Bound states of a network with nine attractive vertices and one lead

The wires are AC, AD, EF, EH, FG of length 1; AB, BD, CE, FI, HJ, IK of length 2. A half-infinite lead starts at K. A continuous ψ has the energy ∫ψ′² + Σαψ(vertex)², with α = −2 at G and H; α = −1 at A, B, C, D, F, I and K; α = 0 at E and J. Count the levels λ = −κ² below the continuum, and bound them.

Bounds on λ and κ are rounded outwards (lower ones down, upper ones up), and for the supersolution κ coth κℓ is rounded down and κ/sinh κℓ up. Percentages and factors come from the printed bounds, and are rounded up.

For given vertex values, named after the vertices, the least energy is approached with ψ linear on the wires and nearly constant on the leads:

3A²/2 + C²/2 + D²/2 + 5E²/2 + 3F²/2 − G² − H²/2 + J²/2 − K²/2 − AB − 2AC − 2AD − BD − CE − 2EF − 2EH − 2FG − FI − HJ − IK
= −(G + F)² + (1/2)(J − H)² − (H + E)² − (1/2)(K + I)² + (1/2)(I − F)² + 2(F − E/2)² + 3(E − C/6)² + (5/12)(C − 12A/5)² − (9/10)(A + 5B/9 + 10D/9)² + (5/18)(B + D/5)² + (8/5)D².

With four negative squares, there are exactly four negative levels.

Cutting every wire at its midpoint lowers all levels, and forcing ψ = 0 at a vertex's neighbours raises the lowest. Either way, each attractive vertex is left at the centre of a star, whose κ solves one equation.

vertex | cut star | pinned star
A, F | κ[2 tanh(κ/2) + tanh(κ)] = 1, κ ≤ 0.745 | unbound: Σ1/ℓ = 5/2 ≥ 1
B, I | κ[2 tanh(κ)] = 1, κ ≤ 0.772 | unbound: Σ1/ℓ = 1 ≥ 1
C, D | κ[tanh(κ/2) + tanh(κ)] = 1, κ ≤ 0.888 | unbound: Σ1/ℓ = 3/2 ≥ 1
G | κ[tanh(κ/2)] = 2, κ ≤ 2.4 | κ[coth(κ)] = 2, κ ≥ 1.91
H | κ[tanh(κ/2) + tanh(κ)] = 2, κ ≤ 1.362 | κ[coth(κ) + coth(2κ)] = 2, κ ≥ 0.742
K | κ[1 + tanh(κ)] = 1, κ ≤ 0.64 | κ[1 + coth(2κ)] = 1, κ ≥ 0.398

So −5.76 ≤ λ₁ ≤ −3.64.

For given vertex values, the least energy plus κ²∫ψ² is a quadratic form. Its matrix Q has the diagonal α + κ×(leads) + Σκ coth κℓ and the off-diagonals −κ/sinh κℓ. At κ = 1.99, (κ coth κℓ, κ/sinh κℓ) is (2.065, 0.555) for ℓ = 1; (1.991, 0.075) for ℓ = 2. Rounded down and applied to (1, 1, 1, 1, 1, 6, 52, 1, 1, 1, 1), Q gives

A: 5.121×1 − 0.075×1 − 0.555×(1 + 1) = 3.936
B: 2.982×1 − 0.075×(1 + 1) = 2.832
C: 3.056×1 − 0.555×1 − 0.075×1 = 2.426
D: 3.056×1 − 0.555×1 − 0.075×1 = 2.426
E: 6.121×1 − 0.075×1 − 0.555×(6 + 1) = 2.161
F: 5.121×6 − 0.555×(1 + 52) − 0.075×1 = 1.236
G: 0.065×52 − 0.555×6 = 0.05
H: 2.056×1 − 0.555×1 − 0.075×1 = 1.426
I: 2.982×1 − 0.075×(6 + 1) = 2.457
J: 1.991×1 − 0.075×1 = 1.916
K: 2.981×1 − 0.075×1 = 2.906

Such a positive vector with no negative row (a supersolution) makes Q positive semidefinite, so λ₁ ≥ −3.9601. In general Q has one negative pivot for each level below −κ². Take the pivots from A to K.

At κ = 1.985 they are 5.11, 2.97, 2.99, 2.98, 6.11, 5.06, 0.00028, 1.89, 2.72, 1.98, 2.97, and at 1.984 the negative one is G's −0.00070, so −3.9403 ≤ λ₁ ≤ −3.9362.
At κ = 0.969 they are 2.60, 0.989, 1.01, 0.775, 3.51, 2.39, −1.01, 0.082, 0.993, 0.014, 0.876, and at 0.968 the negative ones are G's −1.0 and J's −0.011, so −0.9390 ≤ λ₂ ≤ −0.9370.
At κ = 0.783 they are 2.25, 0.657, 0.658, 0.0081, −4.15, 2.44, −1.14, 0.237, 0.674, 0.359, 0.463, and at 0.782 the negative ones are E's −25, G's −1.2 and J's −0.57, so −0.6131 ≤ λ₃ ≤ −0.6115.
At κ = 0.626 they are 1.99, 0.399, 0.339, −1.87, 2.90, 1.69, −1.39, −0.473, 0.423, 1.06, 0.0028, and at 0.625 the negative ones are D's −1.9, G's −1.4, H's −0.47 and K's −0.00074, so −0.3919 ≤ λ₄ ≤ −0.3906.

Against those upper bounds, κ² of the deepest cut stars overstates the binding energies by at most 47%, 98%, 29% and a factor of 2.1, and the supersolution, with κ set just above the numerical ground state's, overstates the first by at most 0.61%.

With R the inverse of the zero-energy form's matrix, changing one α by −1/Rᵥᵥ makes that form singular, and a level passes through zero.

vertex | α | Rᵥᵥ | the count becomes
A | −1 | 5/8 | 5 for α < −13/5
B | −1 | 29/8 | 5 for α < −37/29 ≈ −1.28
C | −1 | 6 | 5 for α < −7/6 ≈ −1.17
D | −1 | 5/8 | 5 for α < −13/5
E | 0 | 1/2 | 5 for α < −2
F | −1 | 5/8 | 5 for α < −13/5
G | −2 | −3/8 | 3 for α ≥ 2/3
H | −2 | −1/2 | 3 for α ≥ 0
I | −1 | 21/8 | 5 for α < −29/21 ≈ −1.38
J | 0 | 3/2 | 5 for α < −2/3
K | −1 | 5/8 | 5 for α < −13/5